Boundary terms in a cluster bound for the ionic t–V model on the trimerized chain at n = 1/2

Spinless fermions move on an infinite one-dimensional lattice with sites A, B, C, D, E and F in each cell. Each cell's bonds, with the far end's cell offset in brackets, are of three types:
  α (in trimers): A–B, B–C, with t = 1, V = −0.5
  β (in trimers): D–E, E–F, with t = 1, V = −0.5
  γ (between trimers): C–D, F–A(1), with t = 0.3, V = −0.15
Each site has two bonds.

  H = Σ_bonds [−t T_ij + V q_i q_j] + Σ_sites ε q_i,

with T_ij = c†_i c_j + h.c. and q_i = n_i − ½. Here ε = 0.5 on A, C and E; ε = −0.5 on B, D and F. There are n = 1/2 fermions per site, or 3 per cell, and e is the ground-state energy per site.

Take the cluster B0 C0 D0 E0 F0 A1 B1 C1 D1, with sites numbered 1 to 9 in that order. Sites are named by position, so B1 is site B of cell 1. Which equalities between the means of equivalent operators raise its lower bound on e most, starting from equal weights?

Bounds are rounded outwards (lower ones down, upper ones up). Gaps and percentages come from the printed numbers.

Averaging a ground state over the lattice's symmetries keeps its energy and gives equivalent terms equal means. The equivalent sites are A ~ C and D ~ F. So if a cluster operator h has the same total coefficient, for each type of term, as one cell of H − μ Σ q_i, then 6e = ⟨h⟩, which is at least the lowest level λ of h over all sectors of particle number. Each bound has its own best μ, and a cluster's means refer to a mixture of the lowest states of h with the right density. The cluster has the bonds α 12 67 78, β 34 45, γ 23 56 89. Equal weights give
  h = −(2/3)(T_12 + T_67 + T_78) − (T_34 + T_45) − 0.2(T_23 + T_56 + T_89) − (1/3)(q_1 q_2 + q_6 q_7 + q_7 q_8) − 0.5(q_3 q_4 + q_4 q_5) − 0.1(q_2 q_3 + q_5 q_6 + q_8 q_9) + (1/3)(q_2 + q_6 + q_8) − 0.25(q_1 + q_7) − (1/3)(q_3 + q_5 + q_9) + 0.5 q_4 − μ[(2/3)(q_2 + q_3 + q_5 + q_6 + q_8 + q_9) + 0.5(q_1 + q_7) + q_4],
and e ≥ −0.553091 at μ ≈ −0.36. The largest sector has 126 states. Some of the means that should agree are (uncertified)
  q_2 −0.207, q_6 −0.281, q_8 −0.270;
  q_1 0.207, q_7 0.122;
  q_3 0.152, q_5 0.149, q_9 0.429;
  T_12 0.878, T_67 0.681, T_78 0.665;
  q_1 q_2 −0.235, q_6 q_7 −0.148, q_7 q_8 −0.141;
  T_23 0.217, T_56 0.251, T_89 0.386;
  q_2 q_3 −0.039, q_5 q_6 −0.054, q_8 q_9 −0.152.

Upper bounds come from trial states. Uncorrelated sites, filled at random so as to minimize just the on-site terms, have energy −37/240. A Hartree–Fock state with about equal densities on equivalent sites gives e ≤ −0.539098. A matrix-product state of bond dimension 16 gives e ≤ −0.539442. A gap is the distance from a lower bound to −0.539442, relative to the energy −37/240 + 0.539442 ≈ 0.385275 gained over the uncorrelated sites.

If operators O₁ and O₂ are equivalent in the lattice, a multiple of O₁ − O₂ may be added to h, and the best one forces ⟨O₁⟩ = ⟨O₂⟩. For the five types of operator whose means disagree most, among simple ones on up to three orbitals, imposing just the most violated relation gives
  q_9 − q_5, with mean 0.280: e ≥ −0.550934;
  T_12 − T_78, with mean 0.213: e ≥ −0.548997;
  q_9 T_78 − q_5 T_67, with mean 0.195: e ≥ −0.551181;
  q_9 T_67 − q_5 T_78, with mean 0.189: e ≥ −0.551127;
  T_89 − T_23, with mean 0.169: e ≥ −0.552190.
Each step below makes such trials and keeps the best, reoptimizing all coefficients. An arrow is a translation, and ~ another symmetry.
step | O₁ | O₂ | their sites | ⟨O₁⟩, ⟨O₂⟩ before | both after | lower bound | its rise as a share of the starting gap
1 | T_12 | T_78 | B0 C0 → B1 C1 | 0.878, 0.665 | 0.765 | −0.548997 | 30%
2 | q_9 T_78 | q_5 T_67 | D1 B1 C1 ~ F0 A1 B1 | 0.356, 0.097 | 0.164 | −0.545810 | 23%
3 | q_6 q_7 | q_1 q_2 | A1 B1 ~ B0 C0 | −0.118, −0.225 | −0.151 | −0.542251 | 26%
4 | q_6 T_57 | q_2 T_13 | A1 F0 B1 ~ C0 B0 D0 | −0.078, −0.133 | −0.100 | −0.541501 | 5.5%
5 | q_9 | q_3 | D1 → D0 | 0.302, 0.255 | 0.278 | −0.541162 | 2.5%
6 | T_89 | T_56 | C1 D1 ~ F0 A1 | 0.380, 0.282 | 0.309 | −0.540716 | 3.3%
7 | q_1 T_23 | q_7 T_89 | B0 C0 D0 → B1 C1 D1 | 0.080, 0.052 | 0.061 | −0.540581 | 1.0%
8 | q_9 T_67 | q_5 T_78 | D1 A1 B1 ~ F0 B1 C1 | 0.193, 0.171 | 0.181 | −0.540445 | 1.0%
9 | T_89 | T_23 | C1 D1 → C0 D0 | 0.313, 0.280 | 0.300 | −0.540318 | 0.9%

Steps 2, 4, 7 and 8 bring in operators that h did not contain. Rounded to three decimals, the final certificate, at μ = −0.052, adds to h
  0.183(T_12 − T_78) + 0.129(q_9 T_78 − q_5 T_67) + 0.613(q_6 q_7 − q_1 q_2) + 0.104(q_6 T_57 − q_2 T_13) + 0.142(q_9 − q_3) + 0.053(T_89 − T_56) + 0.099(q_1 T_23 − q_7 T_89) + 0.082(q_9 T_67 − q_5 T_78) + 0.046(T_89 − T_23).
With 0, 1, 2, … fermions the lowest levels are about −0.73, −1.85, −2.86, −3.235, −3.242, −3.242, −3.08, −2.73, −1.66, −0.42. The proved minimum gives e ≥ −3.241938/6 = −0.540323. A separate certificate, not shown, has less rounded coefficients, and its own minimum over all particle numbers gives −0.540318.

Optimizing the weights of H's terms imposes 15 relations and gives −0.540124. Whole families add to that:
family | more relations | lower bound | share of that gap closed
+ q_k T_ij | 65 | −0.539809 | 46%
+ T_ij | 8 | −0.539816 | 45%
+ q_k q_i q_j | 20 | −0.540040 | 12%
+ q_i q_j | 8 | −0.540106 | 2.6%
+ the families on up to two orbitals together | 16 | −0.539813 | 46%
+ the families on up to three orbitals together | 101 | −0.539807 | 46%
The single families' largest mismatches at the optimized weights are q_1 T_23 0.072 against q_7 T_56 0.060; T_57 −0.044 against T_13 −0.075; q_5 q_6 q_7 −0.047 against q_1 q_2 q_3 −0.048; q_5 q_7 0.034 against q_1 q_3 0.033.
The last row took 2 s from a warm start, and the nine chosen relations reach 96% of its gain over their starting point.

Result: −0.539807 ≤ e ≤ −0.539442, a gap of 0.095%. The lower bound comes from adding the families on up to three orbitals together, by a separate certificate that is not shown.